Raising a lower bound a few operators at a time: 10 electrons in 7 orbitals of carbamic acid with its C–O3 bond stretched to 1.65 Å

Carbamic acid (CH₃NO₂, SMILES NC(=O)O, with its heavy atoms numbered from the left), with its C–O3 bond stretched from 1.20 to 1.65 Å. It lies in the xy plane. Bond lengths in Å: N–C 1.35. We keep 10 electrons in 7 localized RHF/cc-pVDZ orbitals, and freeze the other 22. Filled in the mean field: 1 = s(O3), 2 = σ(C–O3), 3 = πz(N–C), 4 = p(O3), 5 = pz(O3). Empty: 6 = πz*(N–C), 7 = σ*(C–O3).

Let a_p and b_p remove an up and a down electron from orbital p, and E_pq = a_p†a_q + b_p†b_q. Then H = Σ h_pq E_pq + ½ Σ (pq|rs) (E_pq E_rs − δ_qr E_ps) is defined by these rounded integrals, with h_pq = h_qp and (pq|rs) = (qp|rs) = (rs|pq). Any others are set to zero. That can drop small repulsion integrals, apart from their mean field, which we add to h. With that and the rounding, this H is only a model of the active space. Energies are in millihartree.
h11 = −5767, h22 = −4834, h33 = −2926, h44 = −5118, h55 = −5043, h66 = −3216, h77 = −4683, h12 = −372, h14 = 15, h17 = 171, h24 = 16, h27 = 771, h35 = 6, h36 = 244, h47 = 6, h56 = −474
(11|11) = 816, (11|22) = 491, (11|33) = 197, (11|44) = 729, (11|55) = 707, (11|66) = 299, (11|77) = 623, (22|22) = 663, (22|33) = 294, (22|44) = 502, (22|55) = 504, (22|66) = 464, (22|77) = 614, (33|33) = 588, (33|44) = 208, (33|55) = 215, (33|66) = 404, (33|77) = 269, (44|44) = 736, (44|55) = 647, (44|66) = 307, (44|77) = 597, (55|55) = 697, (55|66) = 325, (55|77) = 589, (66|66) = 528, (66|77) = 420, (77|77) = 666
(12|12) = 39, (14|14) = 140, (15|15) = 132, (16|16) = 13, (17|17) = 91, (23|23) = 5, (24|24) = 25, (25|25) = 30, (26|26) = 38, (27|27) = 180, (35|35) = 3, (36|36) = 81, (37|37) = 3, (45|45) = 34, (46|46) = 3, (47|47) = 29, (56|56) = 48, (57|57) = 29, (67|67) = 27
(11|12) = −4, (11|17) = 44, (11|27) = −190, (11|35) = −14, (11|36) = −34, (11|56) = 126, (22|12) = 45, (22|17) = −78, (22|27) = 22, (22|35) = 11, (22|36) = −72, (22|56) = 6, (33|12) = 3, (33|14) = −7, (33|17) = −25, (33|24) = −9, (33|27) = 59, (33|35) = −7, (33|36) = 93, (33|47) = −3, (33|56) = −41, (44|12) = 31, (44|17) = −16, (44|27) = −163, (44|35) = −10, (44|36) = −35, (44|56) = 102, (55|12) = 31, (55|17) = −18, (55|27) = −148, (55|35) = −10, (55|36) = −39, (55|56) = 111, (66|12) = 5, (66|17) = −44, (66|27) = 101, (66|35) = 15, (66|36) = −54, (66|56) = −49, (77|12) = 35, (77|17) = −51, (77|27) = −78, (77|35) = 2, (77|36) = −60, (77|56) = 52
(12|17) = −55, (12|27) = −23, (12|56) = 4, (13|15) = −6, (13|16) = −2, (13|25) = −2, (13|26) = 2, (13|67) = 2, (14|24) = 26, (14|36) = −2, (14|47) = −19, (15|16) = 40, (15|23) = 2, (15|25) = 27, (15|26) = −4, (15|37) = 2, (15|57) = −18, (15|67) = −9, (16|23) = 2, (16|25) = 9, (16|26) = −6, (16|37) = 2, (16|57) = −3, (16|67) = −6, (17|27) = −7, (17|35) = −4, (17|36) = 9, (17|56) = 11, (23|25) = 6, (23|26) = −13, (23|37) = 4, (23|57) = 3, (23|67) = −10, (24|36) = −2, (24|47) = −21, (25|26) = −15, (25|37) = 5, (25|57) = −18, (25|67) = −20, (26|37) = −9, (26|57) = −11, (26|67) = 29, (27|35) = 15, (27|36) = −24, (27|56) = −74, (35|36) = −13, (35|56) = −8, (36|56) = 7, (37|67) = −8, (45|46) = 9, (57|67) = 2

E₀ is the lowest energy of this finite-basis H for 10 electrons with total spin 0. ⟨H⟩ is linear in the moments γ_pq = ⟨E_pq⟩ and Γ(pq|rs) = ⟨E_pq E_rs⟩ − δ_qr γ_ps, the spin-free one- and two-electron reduced density matrices (RDMs). As H is real, we can take the state to be real, with γ_pq = γ_qp and Γ(pq|rs) = Γ(rs|pq) = Γ(qp|sr). Minimizing ⟨H⟩ over all values of the moments that meet a chosen set of necessary conditions is a semidefinite program, and gives a lower bound (the variational 2-RDM method, or bootstrap).

Our operators are the excitations E_pq, the triplet excitations M_pq = √6 b_p†a_q, the singlet pairs S_pq = b_q a_p + b_p a_q, the triplet pairs T_pq = √6 a_q a_p, the hole pairs S† and T†, and c_p = √2 a_p and c†. The square roots only clear fractions. Averaging a state over all directions of its spin leaves γ and Γ unchanged, so we always do so, for trial states too. Then γ and Γ determine the averages of our operators' products. Normal ordering gives
⟨E_pq†E_rs⟩ = δ_pr γ_qs + Γ(qp|rs)
⟨S_pq†S_rs⟩ = Γ(pr|qs) + Γ(ps|qr)
⟨T_pq†T_rs⟩ = Γ(pr|qs) − Γ(ps|qr)
For holes, add 2δ_pq w_rs + 2δ_rs w_pq − δ_ps w_rq − δ_rq w_ps to each Γ(pq|rs), where w = δ − γ.

The N-representability conditions that we impose are:
- Sum rules, two for the number of electrons and one for the total spin: Σ γ_pp = 10, Σ_r Γ(pq|rr) = 9γ_pq and Σ_r Γ(pr|rq) = −3γ_pq.
- Box bounds: 0 ≤ γ_pp ≤ 2, 0 ≤ Γ(pp|qq) ≤ 4, and any other γ is within ±1 and Γ within ±2.
- ⟨A†A⟩ ≥ 0 for each single operator A above.
- The square O†O has ⟨O†O⟩ ≥ 0 for every real combination O of the operators in a chosen basis, so that their moment matrix ⟨A†B⟩ is positive semidefinite. It has a block for each type of operator, and the constant 1 counts as type E. Complete blocks give the P (S, T), Q (S†, T†) and G (E, M) conditions.

This H is small enough to diagonalize, so we do that first. To make a trial state, we take the main kets of the exact lowest state, and optimize and round their amplitudes. This trial state, which we don't normalize, gives an upper bound. In its kets, pq creates the singlet pair a_p†b_q† + a_q†b_p†, and pp creates a_p†b_p†.
ψ = 200|11 22 33 44 55⟩ − 26|11 22 33 44 56⟩ − 25|11 33 44 55 77⟩ + 20|11 27 33 44 56⟩ − 14|11 22 44 55 66⟩ − 13|11 22 33 44 66⟩ − 8|11 27 33 44 55⟩ − 8|22 33 44 55 77⟩ − 6|11 22 33 44 77⟩ + 6|11 26 33 44 57⟩ − 6|11 33 44 55 66⟩ − 5|11 22 33 55 77⟩ − 5|12 33 44 55 77⟩ − 4|17 22 33 44 56⟩ − 3|11 23 44 55 67⟩ + 3|11 27 33 44 66⟩ + 3|11 33 44 66 77⟩ − 2|11 22 36 44 55⟩ + 2|11 33 44 56 77⟩ + 2|11 44 55 66 77⟩ − 2|12 33 44 55 66⟩ + |13 22 44 55 67⟩ − |17 22 33 44 66⟩ − |22 33 44 55 66⟩
Its energy is U ≈ −26781.073, and its correlation energy, counted from its first ket, is 65. The orbitals hold 1.99, 1.93, 1.99, 2.00, 1.93, 0.08 and 0.07 electrons, each rounded separately. By the gap we mean U minus the lower bound, and by a gain or loss a rise or fall of the lower bound. We also solve with complete blocks beforehand, and use that bound and E₀ to judge our progress and decide when to stop.

We start from 98 operators, and add 15 by a quick search that, after each solve, takes the candidate with the highest estimated gain per operator. That gives this basis:
Complete blocks: M, S†, T
Block E: E27, E33, E44, E56, E65, E66, E72
Block T†: T23†, T25†, T26†, T35†, T36†, T37†, T57†, T67†
The bound is then −26828.2.

At each step we look for single operators or small groups that would rule out the current minimizer, and shortlist them, mainly by cheap estimates that use ψ. We try each candidate by solving again, and keep the one that raises the bound most per operator. Those that we show or work through are picked afterwards: the winner, and a sample that favours large gains and violations. Choices are made before rounding, and ties or very near ties are broken arbitrarily. Gains, losses and computed bounds follow from the rounded gaps, so a very small gain or loss shows as zero. Moments, matrix entries, weights and other diagnostics are each rounded from unrounded values, so they can disagree in the last digits, or show as zero when small. Numbers are computed in floating point unless they are called proved. Proved bounds are rounded outwards, and the windows between them come from the printed numbers, as do percentages. By the minimizer we mean the optimal moments, taken near their analytic centre if they aren't unique.

The dual solution is a certificate: it writes ⟨H⟩ as the bound plus nonnegative terms, such as weighted squares. A term's slack is its value in ψ, so the slacks add up to the gap and show where the bound, or ψ, falls short. In a tight certificate, an operator's square can therefore have a large weight only if the operator nearly annihilates ψ. A certificate's split into squares isn't unique, so squares that we quote in different places can come from different splits. If a square averages to −v at the minimizer, forcing it up to zero should raise the bound by about kv²/2, where k is its stiffness. A new operator often gains more than that, since it allows other squares too. One extra solve gives the stiffness of every square: 1/k = gᵀ(∇²Φ)⁻¹g, where g is the gradient of that average with respect to the independent moments, and Φ = −μ Σ log det is the interior-point solver's barrier, summed over the blocks and scalar inequalities, at the central path's point with μ = gap/200.

Step 1. The gap is 47.1. We try 30 candidates, and show 10.
Slack in each block or other part of the certificate, leaving out any that rounds to zero: single operators 0.8, E 9.9, M 21.9, S† 10.1, T† 4.4.
Terms with most slack, taking at most one from each block: the square of E27 + 0.65 E66 − 0.52 E56 − 0.33 E44 + … with weight 189 has 10; the square of M17 + 0.57 M12 − 0.3 M22 − 0.25 M11 + … with weight 104 has 5; the square of S33† + 0.93 S22† + 0.85 S27† + 0.28 S17† + … with weight 40 has 4.0.
(a) The minimizer has Γ(17|56) = −0.40 (−0.07 in ψ; coefficient 22 in ⟨H⟩, counting every term with this moment), Γ(17|71) = −0.164 (−0.06 in ψ; coefficient 91 in ⟨H⟩), γ55 = 1.79, γ77 = 0.208, Γ(17|72) = 0.01, Γ(27|56) = 0.41, Γ(27|72) = 0.04 and Γ(56|65) = 0.09. For O = E17 − 0.4 E27 + 0.3 E65,
⟨O†O⟩ = [γ77 + Γ(17|71)] + 0.16[γ77 + Γ(27|72)] + 0.09[γ55 + Γ(56|65)] − 0.8Γ(17|72) + 0.6Γ(17|56) − 0.24Γ(27|56) = 0.044 + 0.040 + 0.169 − 0.008 − 0.240 − 0.098 = −0.093, against 0.10 in ψ.
Adding E17 would give the enlarged matrix the lowest eigenvalue −0.17, whose eigenvector's square has stiffness 360, which suggests a gain of 5.2. It gains 11.1.
(b) The minimizer has Γ(66|77) = 0.342 (0.03 in ψ), γ66 = 0.29, Γ(27|66) = −0.15, Γ(27|77) = 0.07, Γ(66|66) = 0.09 and Γ(77|77) = 0.10. For O = E66 − E77 + 0.7 E27,
⟨O†O⟩ = [γ66 + Γ(66|66)] + [γ77 + Γ(77|77)] + 0.49[γ77 + Γ(27|72)] − 2Γ(66|77) + 1.4Γ(27|66) − 1.4Γ(27|77) = 0.380 + 0.308 + 0.122 − 0.684 − 0.210 − 0.098 = −0.182, against 0.11 in ψ.
Adding E77 would give eigenvalue −0.11 and stiffness 460, so we expect 2.8. It gains 9.2.
(c) The minimizer has Γ(11|55) = 3.52 (3.85 in ψ) and Γ(17|55) = −0.15 (0.01 in ψ; coefficient −36 in ⟨H⟩). For A = T15† and B = T57†,
⟨A†A⟩ = 6 − 3γ11 − 3γ55 + Γ(11|55) − Γ(15|51) = 0
⟨A†B⟩ = 3γ17 + Γ(15|57) − Γ(17|55) = 0.30, ⟨B†B⟩ = 6 − 3γ55 − 3γ77 + Γ(55|77) − Γ(57|75) = 0.29
So O = A − 0.6B has ⟨O†O⟩ = −0.26, against 0.045 in ψ.
Adding T15† would give eigenvalue −0.25 and stiffness 79, so we expect 2.5. It gains 7.9.
Gains from other candidates: E17, E22 and E55 → 21.7; E35 → 1.4; E55 → 4.1; T13† → 1.2; T16† → 1.7; T27† → 0.3; T45† → 0.1.
We keep E17, which moves an electron from σ*(C–O3) to s(O3). Since E17 puts an electron into the nearly full s(O3), it nearly annihilates ψ, and its square averages to only 0.0071 there. The new certificate has E17 in the square of E27 + 0.64 E66 − 0.51 E56 − 0.28 E17 − 0.19 E65 + …, with weight 198, and its cross terms with E17 supply 21 of the coefficient 22 of Γ(17|56) in ⟨H⟩.

Step 2. The gap is 36.0. We try 31 candidates, and show 10.
(a) The minimizer has Γ(11|55) = 3.61 (3.85 in ψ) and Γ(15|51) = −1.80 (−1.92 in ψ; coefficient 132 in ⟨H⟩). For A = T15† and B = T57†,
⟨A†A⟩ = 6 − 3γ11 − 3γ55 + Γ(11|55) − Γ(15|51) = 0
⟨A†B⟩ = 3γ17 + Γ(15|57) − Γ(17|55) = 0.17, ⟨B†B⟩ = 6 − 3γ55 − 3γ77 + Γ(55|77) − Γ(57|75) = 0.27
So O = A − 0.5B has ⟨O†O⟩ = −0.10, against 0.030 in ψ.
Adding T15† would give eigenvalue −0.13 and stiffness 84, so we expect 0.7. It gains 3.0.
(b) The minimizer has Γ(27|36) = 0.39 (0.03 in ψ; coefficient −48 in ⟨H⟩) and Γ(27|66) = −0.13 (−0.04 in ψ; coefficient 202 in ⟨H⟩). For A = E27, B = E66, C = E63 and D = E72,
⟨A†A⟩ = γ77 + Γ(27|72) = 0.217
⟨A†B⟩ = Γ(27|66) = −0.133, ⟨B†B⟩ = γ66 + Γ(66|66) = 0.305
⟨A†C⟩ = Γ(27|36) = 0.389, ⟨B†C⟩ = γ36 + Γ(36|66) = 0.092, ⟨C†C⟩ = γ33 + Γ(36|63) = 1.77
⟨A†D⟩ = Γ(27|27) = −0.294, ⟨B†D⟩ = Γ(27|66) = −0.133, ⟨C†D⟩ = Γ(27|63) = −0.01, ⟨D†D⟩ = γ22 + Γ(27|72) = 1.90
So O = A + 0.6B − 0.25C + 0.2D has ⟨O†O⟩ = −0.017, against 0.16 in ψ.
Adding E63 would give eigenvalue −0.094 and stiffness 510, so we expect 2.3. It gains 7.3.
(c) The minimizer has Γ(27|36) = 0.39 (0.03 in ψ; coefficient −48 in ⟨H⟩), Γ(36|63) = −0.195 (−0.07 in ψ; coefficient 81 in ⟨H⟩), γ22 = 1.85, γ66 = 0.237 and Γ(27|72) = 0.05. For O = E36 − 0.2 E72,
⟨O†O⟩ = [γ66 + Γ(36|63)] + 0.04[γ22 + Γ(27|72)] − 0.4Γ(27|36) = 0.042 + 0.076 − 0.156 = −0.038, against 0.077 in ψ.
Adding E36 would give eigenvalue −0.13 and stiffness 290, so we expect 2.5. It gains 4.5.
Gains from other candidates: E22 and E55 → 10.6; E35 → 0.7; E36, E63 and E77 → 13.9; E55 → 4.0; E77 → 6.8; T12†, T27† and T56† → 4.8; T47† → 0.1.
We keep E63, which moves an electron from πz(N–C) to πz*(N–C).

Step 3. The gap is 28.72. We try 29 candidates, and show 10.
Slack by part: single operators 1.0, E 9.4, M 8.6, S† 7.8, T 0.2, T† 1.7.
(a) The minimizer has Γ(66|77) = 0.251 (0.03 in ψ), γ66 = 0.22, γ77 = 0.162, Γ(27|66) = −0.12, Γ(27|72) = 0.05, Γ(27|77) = 0.06, Γ(66|66) = 0.05 and Γ(77|77) = 0.07. For O = E66 − E77 + 0.7 E27,
⟨O†O⟩ = [γ66 + Γ(66|66)] + [γ77 + Γ(77|77)] + 0.49[γ77 + Γ(27|72)] − 2Γ(66|77) + 1.4Γ(27|66) − 1.4Γ(27|77) = 0.270 + 0.232 + 0.104 − 0.502 − 0.168 − 0.084 = −0.148, against 0.11 in ψ.
Adding E77 would give eigenvalue −0.090 and stiffness 390, so we expect 1.6. It gains 6.13.
(b) The minimizer has Γ(11|55) = 3.64 (3.85 in ψ) and Γ(15|51) = −1.81 (−1.92 in ψ; coefficient 132 in ⟨H⟩). For A = T15† and B = T57†,
⟨A†A⟩ = 6 − 3γ11 − 3γ55 + Γ(11|55) − Γ(15|51) = 0
⟨A†B⟩ = 3γ17 + Γ(15|57) − Γ(17|55) = 0.16, ⟨B†B⟩ = 6 − 3γ55 − 3γ77 + Γ(55|77) − Γ(57|75) = 0.24
So O = A − 0.5B has ⟨O†O⟩ = −0.10, against 0.030 in ψ.
Adding T15† would give eigenvalue −0.14 and stiffness 83, so we expect 0.81. It gains 2.80.
(c) The minimizer has γ66 = 0.22 (0.08 in ψ). For A = T36† and B = T56†,
⟨A†A⟩ = 6 − 3γ33 − 3γ66 + Γ(33|66) − Γ(36|63) = 0
⟨A†B⟩ = −3γ35 + Γ(35|66) − Γ(36|65) = −0.10, ⟨B†B⟩ = 6 − 3γ55 − 3γ66 + Γ(55|66) − Γ(56|65) = 0.00
So O = A + B has ⟨O†O⟩ = −0.20, against 0.016 in ψ.
Adding T56† would give eigenvalue −0.10 and stiffness 69, so we expect 0.35. It gains 0.72.
Gains from other candidates: E22 and E55 → 10.22; E35 → 1.11; E71 → 1.75; T14† → 0.01; T16† → 1.18; T46† → 0.08; T47† → 0.02.
We keep E77, which counts the electrons in σ*(C–O3). The new certificate has E77 in the square of E27 + 0.57 E66 − 0.41 E56 + 0.24 E72 − 0.17 E77 + …, with weight 237, and its cross terms with E77 supply −100 of the coefficient −156 of Γ(27|77) in ⟨H⟩.

Step 4. The gap is 22.59. We try 30 candidates, and show 8.
Terms with most slack: the square of E27 + 0.57 E66 − 0.41 E56 − 0.28 E44 + … with weight 237 has 7; the square of S33† + 0.91 S22† + 0.78 S17† + 0.71 S27† + … with weight 38 has 2.9; the square of M16 + 0.59 M67 + 0.51 M57 − 0.34 M76 + … with weight 18 has 2.2.
The off-diagonal moments that lower the minimizer's energy most, relative to ψ, are γ12 = 0.035 (0.015 in ψ; coefficient −744 in ⟨H⟩), Γ(27|55) = −0.12 (−0.16 in ψ; coefficient −296 in ⟨H⟩) and γ27 = −0.110 (−0.102 in ψ; coefficient 1542 in ⟨H⟩).
add | lowest eigenvector of the enlarged matrix | eigenvalue −v | eigenvector's square in ψ | k | kv²/2 | gain
E11 | 0.6 E27 − 0.5 E11 + 0.3 E66 + 0.3 E33 + … | −0.031 | 0.012 | 870 | 0.42 | 3.54
E12 | 0.7 E12 + 0.5 E17 + 0.3 E27 − 0.2 E56 + … | −0.015 | 0.0048 | 1600 | 0.18 | 0.64
E22, E55 | 0.6 E17 + 0.5 E55 − 0.4 E22 − 0.3 E27 + … | −0.089 | 0.022 | 380 | 1.5 | 5.67
E36 | 0.7 E36 + 0.5 E17 − 0.3 E27 + 0.2 E56 + … | −0.036 | 0.019 | 460 | 0.30 | 0.45
E42 | 0.6 E42 + 0.5 E56 − 0.3 E77 + 0.3 E44 + … | −0.0078 | 0.013 | 140 | <0.01 | 0.02
E55 | 0.5 E27 − 0.5 E55 − 0.5 E17 + 0.3 E44 + … | −0.057 | 0.021 | 450 | 0.73 | 2.83
T15† | 0.8 T15† − 0.4 T57† − 0.4 T25† + 0.3 T23† + … | −0.12 | 0.023 | 130 | 0.94 | 3.19
T45† | 0.7 T45† + 0.4 T57† − 0.4 T26† + 0.4 T23† + … | −0.013 | 0.0027 | 45 | <0.01 | 0.02
We keep E11, which counts the electrons in s(O3). To see why E33 and E11 go together, note that E33|11 22 33 44 55⟩ = E11|11 22 33 44 55⟩. So this ket of ψ is annihilated by E33 − E11. Its square averages to 0.028 in ψ, against 4.0 for E33 alone. The new certificate has E11 in the square of E27 + 0.57 E66 + 0.43 E33 − 0.28 E11 + 0.23 E72 + …, with weight 250, and its cross terms with E11 supply −171 of the coefficient −380 of Γ(11|27) in ⟨H⟩.

Step 5. The gap is 19.05. We try 30 candidates, and show 10.
add | eigenvector | −v | in ψ | k | kv²/2 | gain
E22 | 0.6 E17 − 0.5 E22 + 0.4 E44 − 0.3 E77 + … | −0.026 | 0.014 | 1200 | 0.41 | 1.16
E22, E36 | 0.6 E36 + 0.4 E17 − 0.4 E22 − 0.3 E27 + … | −0.056 | 0.014 | 760 | 1.2 | 2.38
E22, E36, E55, E71 | 0.5 E36 + 0.5 E17 + 0.4 E55 − 0.4 E22 + … | −0.10 | 0.018 | 440 | 2.2 | 6.80
E22, E55 | 0.6 E17 − 0.4 E22 + 0.4 E55 − 0.4 E27 + … | −0.052 | 0.018 | 660 | 0.89 | 2.97
E42 | 0.6 E42 + 0.5 E56 + 0.4 E44 − 0.3 E77 + … | −0.0038 | 0.013 | 210 | <0.01 | 0.01
E71 | 0.6 E17 + 0.5 E56 − 0.5 E27 + 0.07 E71 + … | −0.0091 | 0.014 | 9000 | 0.37 | 1.69
T12† | 0.8 T36† + 0.6 T12† + … | −0.0092 | 0.00089 | 230 | 0.01 | 0.06
T15† | 0.7 T15† − 0.5 T57† + 0.2 T23† + 0.2 T26† + … | −0.055 | 0.0071 | 240 | 0.36 | 1.24
T27† | 0.7 T27† − 0.6 T36† − 0.3 T35† | −0.048 | 0.0039 | 130 | 0.15 | 0.50
T46† | 0.7 T46† − 0.4 T37† + 0.4 T25† + 0.3 T26† + … | −0.012 | 0.0080 | 43 | <0.01 | 0.01
We keep E22, E36, E55 and E71. Note that E55|11 22 33 44 55⟩ = E22|11 22 33 44 55⟩. So this ket of ψ is annihilated by E55 − E22. Its square averages to 0.12 in ψ, against 3.8 for E55 alone. The new certificate has E22 in the square of E27 − 0.64 E36 − 0.59 E17 + 0.47 E22 − 0.37 E55 + …, with weight 78.

Step 6. The gap is 12.25. We try 29 candidates, and show 8.
Slack by part: single operators 1.1, E 3.5, M 3.9, S† 3.2, T 0.2, T† 0.4.
Off the diagonal, the energy is lowered most by γ27 = −0.108 (−0.102 in ψ; coefficient 1542 in ⟨H⟩), Γ(27|27) = −0.27 (−0.23 in ψ; coefficient 180 in ⟨H⟩), γ12 = 0.022 (0.015 in ψ; coefficient −744 in ⟨H⟩) and Γ(17|22) = 0.050 (0.018 in ψ; coefficient −156 in ⟨H⟩).
add | eigenvector | −v | in ψ | k | kv²/2 | gain
E24 | 0.9 E36 + 0.3 E27 − 0.2 E56 − 0.1 E24 + … | −0.0016 | 0.0030 | 2700 | <0.01 | 0.02
E35 | 0.6 E27 + 0.5 E35 + 0.4 E66 − 0.3 E77 + … | −0.0094 | 0.0080 | 4300 | 0.19 | 0.56
E53 | 0.6 E17 − 0.5 E27 − 0.3 E66 − 0.3 E53 + … | −0.0073 | 0.010 | 2300 | 0.06 | 0.49
T12† | 0.8 T35† + 0.5 T12† + 0.3 T36† | −0.0027 | 0.00011 | 530 | <0.01 | 0.00
T13† | 0.7 T13† + 0.6 T57† − 0.4 T26† − 0.1 T37† + … | −0.032 | 0.0036 | 170 | 0.09 | 0.14
T24† | 0.7 T24† − 0.6 T35† − 0.5 T36† | −0.0056 | 0.00032 | 87 | <0.01 | 0.00
T27† | 0.7 T27† − 0.7 T35† − 0.1 T36† | −0.044 | 0.0053 | 110 | 0.11 | 0.19
T47† | 0.8 T47† + 0.6 T35† + 0.3 T36† | −0.00090 | 0.00016 | 120 | <0.01 | 0.00
We keep E35, which moves an electron from pz(O3) to πz(N–C). Since E35 puts an electron into the nearly full πz(N–C), it nearly annihilates ψ, and its square averages to only 0.010 there. The new certificate has E35 in the square of E27 + 0.8 E36 + 0.61 E66 + 0.3 E35 + …, with weight 71, and its cross terms with E35 supply 26 of the coefficient 30 of Γ(35|66) in ⟨H⟩.

Step 7. The gap is 11.69. We try 34 candidates, and show 6.
Gains from some candidates: E12 → 0.22; E47 → 0.01; S22, S66 and S77 → 0.01; T13† → 0.09; T15† → 0.26; T27† → 0.23.
A larger group can help where its members can't. So when progress is slow, we may also add many of a block's operators at once, and repeatedly drop those that the certificate needs least. Of the groups along the way that are small enough for one step (never over 14) and keep over 15% of the gain that the pruning starts with, we take the one that gains most per operator. Blocks that are hardly violated or lack fewer than four operators are left out. A dash means that the operators added gain too little to be worth pruning, or that pruning left no such group.
block | lowest eigenvalue if complete | missing operators | gain from all | group left by pruning | its gain | per operator
E | −0.037 | 34 | 4.32 | 1, E12, E16, E21, E25, E26, E32, E37, E52, E57, E62, E67, E75, E76 | 3.61 | 0.26
S | −0.075 | 28 | 1.60 | S12, S22, S27, S33, S55, S56, S66, S77 | 1.39 | 0.17
T† | −0.063 | 13 | 1.76 | T15†, T17†, T27†, T56† | 1.41 | 0.35
We keep T15†, T17†, T27† and T56†.

Step 8. The gap is 10.28. We try 24 candidates, and show 12.
Terms with most slack: the square of E27 + 0.46 E66 − 0.37 E56 + 0.37 E33 + … with weight 295 has 2.8; the square of M52 − 0.8 M67 + 0.62 M26 + 0.39 M76 + … with weight 15 has 1.3.
(a) The minimizer has Γ(26|75) = 0.024 (0.005 in ψ; coefficient −22 in ⟨H⟩), Γ(26|62) = −0.109 (−0.076 in ψ; coefficient 38 in ⟨H⟩), Γ(57|75) = −0.089 (−0.065 in ψ; coefficient 29 in ⟨H⟩), γ66 = 0.109 and γ77 = 0.089. For O = E26 − E57,
⟨O†O⟩ = [γ66 + Γ(26|62)] + [γ77 + Γ(57|75)] − 2Γ(26|75) = 0.000 + 0.000 − 0.048 = −0.048, against 0.0032 in ψ.
Adding E26 and E57 would give eigenvalue −0.024 and stiffness 4800, so we expect 1.4. They gain 1.44, though neither helps alone.
(b) The minimizer has Γ(24|53) = 0.013 (0.000 in ψ; coefficient 0 in ⟨H⟩) and Γ(23|54) = −0.012 (0.000 in ψ; coefficient 0 in ⟨H⟩). For A = T34† and B = T25†,
⟨A†A⟩ = 6 − 3γ33 − 3γ44 + Γ(33|44) − Γ(34|43) = 0
⟨A†B⟩ = Γ(23|54) − Γ(24|53) = −0.025, ⟨B†B⟩ = 6 − 3γ22 − 3γ55 + Γ(22|55) − Γ(25|52) = 0.05
So O = A + 0.4B has ⟨O†O⟩ = −0.012, against 0.0047 in ψ.
Adding T34† would give eigenvalue −0.024 and stiffness 43, so we expect 0.01. It gains 0.05.
(c) The minimizer has γ66 = 0.109 (0.082 in ψ) and γ77 = 0.089 (0.072 in ψ). For A = T13†, B = T57†, C = T26† and D = T67†,
⟨A†A⟩ = 6 − 3γ11 − 3γ33 + Γ(11|33) − Γ(13|31) = 0.002
⟨A†B⟩ = Γ(15|37) − Γ(17|35) = −0.012, ⟨B†B⟩ = 6 − 3γ55 − 3γ77 + Γ(55|77) − Γ(57|75) = 0.232
⟨A†C⟩ = Γ(12|36) − Γ(16|32) = 0.009, ⟨B†C⟩ = Γ(25|67) − Γ(27|65) = 0.110, ⟨C†C⟩ = 6 − 3γ22 − 3γ66 + Γ(22|66) − Γ(26|62) = 0.176
⟨A†D⟩ = Γ(16|37) − Γ(17|36) = 0.016, ⟨B†D⟩ = −3γ56 + Γ(56|77) − Γ(57|76) = 0.74, ⟨C†D⟩ = 3γ27 + Γ(26|67) − Γ(27|66) = −0.27, ⟨D†D⟩ = 6 − 3γ66 − 3γ77 + Γ(66|77) − Γ(67|76) = 5.47
So O = A + 0.8B − 0.7C − 0.14D has ⟨O†O⟩ = −0.034, against 0.0065 in ψ.
Adding T13† would give eigenvalue −0.020 and stiffness 190, so we expect 0.04. It gains 0.11.
Gains from other candidates: E12 → 0.07; E14 → 0.02; E26, E37 and E57 → 1.78; E47 → 0.00; E53 → 0.13; T12† → 0.03; T16† → 0.01; T24† → 0.01; T45† → 0.01.
We keep E26 and E57. The new certificate has E26 in the square of E26 − 0.82 E57, with weight 52.

Step 9. The gap is 8.84. We try 29 candidates, and show 10.
(a) The minimizer has Γ(37|75) = −0.012 (−0.001 in ψ; coefficient 0 in ⟨H⟩), Γ(37|73) = −0.085 (−0.071 in ψ; coefficient 3 in ⟨H⟩), Γ(57|75) = −0.077 (−0.065 in ψ; coefficient 29 in ⟨H⟩), γ66 = 0.102, γ77 = 0.090, Γ(26|62) = −0.094, Γ(26|73) = 0.003 and Γ(26|75) = 0.010. For O = E37 + E57 − 0.8 E26,
⟨O†O⟩ = [γ77 + Γ(37|73)] + [γ77 + Γ(57|75)] + 0.64[γ66 + Γ(26|62)] + 2Γ(37|75) − 1.6Γ(26|73) − 1.6Γ(26|75) = 0.005 + 0.013 + 0.005 − 0.024 − 0.005 − 0.016 = −0.022, against 0.0023 in ψ.
Adding E37 would give eigenvalue −0.0079 and stiffness 4600, so we expect 0.14. It gains 0.34.
(b) The minimizer has Γ(67|67) = −0.009 (0.012 in ψ; coefficient 27 in ⟨H⟩), Γ(26|26) = −0.120 (−0.06 in ψ; coefficient 38 in ⟨H⟩), Γ(27|27) = −0.281 (−0.23 in ψ; coefficient 180 in ⟨H⟩), Γ(22|22) = 1.89, Γ(66|66) = 0.031 and Γ(77|77) = 0.049. For O = S77 + 0.8 S66 + 0.2 S22,
⟨O†O⟩ = 2Γ(77|77) + 1.28Γ(66|66) + 0.08Γ(22|22) + 3.2Γ(67|67) + 0.8Γ(27|27) + 0.64Γ(26|26) = 0.098 + 0.040 + 0.151 − 0.029 − 0.225 − 0.077 = −0.042, against 0.066 in ψ.
Adding S22, S66 and S77 would give eigenvalue −0.025 and stiffness 630, so we expect 0.20. They gain 0.21.
(c) The minimizer has Γ(24|53) = 0.008 (0.000 in ψ; coefficient 0 in ⟨H⟩). For A = T34† and B = T25†,
⟨A†A⟩ = 6 − 3γ33 − 3γ44 + Γ(33|44) − Γ(34|43) = 0
⟨A†B⟩ = Γ(23|54) − Γ(24|53) = −0.015, ⟨B†B⟩ = 6 − 3γ22 − 3γ55 + Γ(22|55) − Γ(25|52) = 0.06
So O = A + 0.2B has ⟨O†O⟩ = −0.0036, against 0.0012 in ψ.
Adding T34† would give eigenvalue −0.016 and stiffness 50, so we expect 0.01. It gains 0.04.
Gains from other candidates: E12 → 0.09; E16, E62 and E67 → 0.26; T12† → 0.09; T13† → 0.06; T16† → 0.09; T24† → 0.01; T47† → 0.01.
We keep E37, which moves an electron from σ*(C–O3) to πz(N–C). The new certificate has E37 in the square of E26 − 0.76 E57 − 0.46 E37, with weight 60.

Step 10. The gap is 8.50. We try 29 candidates, and show 10.
(a) The minimizer has Γ(26|62) = −0.094 (−0.076 in ψ; coefficient 38 in ⟨H⟩) and Γ(26|26) = −0.12 (−0.06 in ψ; coefficient 38 in ⟨H⟩). For A = E26, B = E57 and C = E62,
⟨A†A⟩ = γ66 + Γ(26|62) = 0.0074
⟨A†B⟩ = Γ(26|75) = 0.0092, ⟨B†B⟩ = γ77 + Γ(57|75) = 0.013
⟨A†C⟩ = Γ(26|26) = −0.123, ⟨B†C⟩ = Γ(26|57) = −0.03, ⟨C†C⟩ = γ22 + Γ(26|62) = 1.83
So O = A − 0.4B + 0.06C has ⟨O†O⟩ = −0.0046, against 0.0069 in ψ.
Adding E62 would give eigenvalue −0.0060 and stiffness 15000, so we expect 0.27. It gains 0.41.
(b) The minimizer has γ66 = 0.102 (0.082 in ψ) and Γ(11|22) = 3.830 (3.860 in ψ). For A = T12† and B = T56†,
⟨A†A⟩ = 6 − 3γ11 − 3γ22 + Γ(11|22) − Γ(12|21) = 0.001
⟨A†B⟩ = Γ(15|26) − Γ(16|25) = 0.021, ⟨B†B⟩ = 6 − 3γ55 − 3γ66 + Γ(55|66) − Γ(56|65) = 0.009
So O = A − 0.8B has ⟨O†O⟩ = −0.027, against 0.0063 in ψ.
Adding T12† would give eigenvalue −0.019 and stiffness 390, so we expect 0.07. It gains 0.13.
(c) The minimizer has Γ(11|55) = 3.81 (3.85 in ψ) and Γ(15|51) = −1.903 (−1.923 in ψ; coefficient 132 in ⟨H⟩). For A = T15†, B = T13† and C = T57†,
⟨A†A⟩ = 6 − 3γ11 − 3γ55 + Γ(11|55) − Γ(15|51) = 0.002
⟨A†B⟩ = −3γ35 + Γ(11|35) − Γ(13|51) = 0.0041, ⟨B†B⟩ = 6 − 3γ11 − 3γ33 + Γ(11|33) − Γ(13|31) = 0.004
⟨A†C⟩ = 3γ17 + Γ(15|57) − Γ(17|55) = 0.020, ⟨B†C⟩ = Γ(15|37) − Γ(17|35) = −0.017, ⟨C†C⟩ = 6 − 3γ55 − 3γ77 + Γ(55|77) − Γ(57|75) = 0.20
So O = A − 0.9B − 0.2C has ⟨O†O⟩ = −0.0083, against 0.0029 in ψ.
Adding T13† would give eigenvalue −0.023 and stiffness 170, so we expect 0.04. It gains 0.08.
Gains from other candidates: E24 → 0.02; E51 → 0.07; E52 → 0.15; E52, E62 and E67 → 0.57; E53 → 0.10; S22, S66 and S77 → 0.42; T24† → 0.01.
We keep E62, which moves an electron from σ(C–O3) to πz*(N–C).

Step 11. The gap is 8.09. We try 38 candidates, and show 4.
Slack by part: E 3.6, M 2.4, S† 1.1, T† 1.0.
Gains from some candidates: E46 → 0.00; S22, S55, S66 and S77 → 0.64; T12† → 0.15; T34† → 0.03.
We again try pruning whole blocks.
block | lowest eigenvalue if complete | missing operators | gain from all | group left by pruning | its gain | per operator
E | −0.021 | 30 | 1.38 | 1, E12, E15, E16, E21, E25, E32, E52, E53, E61, E67, E75, E76 | 1.21 | 0.093
S | −0.083 | 28 | 1.41 | S22, S33, S55, S66, S77 | 0.87 | 0.17
T† | −0.025 | 9 | 0.42 | T13†, T16†, T34† | 0.20 | 0.067
We keep S22, S33, S55, S66 and S77.

With 22 operators added, the bound is −26788.29 and the gap is 7.22. We stop here to keep the program small.

To judge what completing one block would gain, we can add up kv²/2 over the negative eigenvectors that it would have at the last minimizer:
block | lowest eigenvalue | Σ kv²/2 | gain
E | −0.020 | 0.43 | 1.15
S | −0.025 | 0.42 | 0.54
T† | −0.031 | 0.20 | 0.42
Completing every block, which gives all of P, Q and G, would leave a gap of 5.53. Adding the T1 and T2 conditions as well, ⟨O†O + OO†⟩ ≥ 0 for every cubic O, would leave 1.223.

To see which of the first 10 choices still matter, we take each out of the final basis in turn:
operators | gain when added | loss if removed now
E17 | 11.1 | 1.77
E63 | 7.3 | 2.08
E77 | 6.13 | 0.75
E11 | 3.54 | 0.25
E22, E36, E55, E71 | 6.80 | 7.75
E35 | 0.56 | 0.27
T15†, T17†, T27†, T56† | 1.41 | 2.70
E26, E57 | 1.44 | 2.73
E37 | 0.34 | 0.73
E62 | 0.41 | 0.19

The sum-of-squares certificate for the conditions that we chose, rounded to rational numbers and verified in exact arithmetic, proves E₀ ≥ −26788.30. These are some of its main squares:
weight | operator | slack
306 | E27 + 0.42 E66 − 0.38 E56 + 0.33 E33 + … | 2.7
156 | S33† + 0.56 S36† + 0.08 S66† − 0.06 S56† + … | 0.05
92 | M17 − 0.72 M11 + 0.4 M27 − 0.31 M77 + … | 0.1
32 | T57† − 0.98 T26† + 0.56 T37† − 0.18 T67† + … | 0.4
18 | M22 + 0.92 M77 + 0.84 M55 + 0.77 M66 + … | 0.1
14 | M26 − 0.76 M67 + 0.73 M52 + 0.43 M25 + … | 0.7
Note that S33†|11 22 44 55 66⟩ = S66†|11 22 33 44 55⟩. These kets have amplitudes −14 and 200 in ψ, so they cancel in S33† + 0.07 S66†. Its square averages to 0.00014 in ψ, against 0.018 for S33† alone.

With the trial state, we have proved −26788.30 ≤ E₀ ≤ −26781.07, a window of 7.23, or 11% of ψ's correlation energy. Our earlier diagonalization gave E₀ ≈ −26781.77, so the lower bound is off by 6.53 and the upper by 0.70.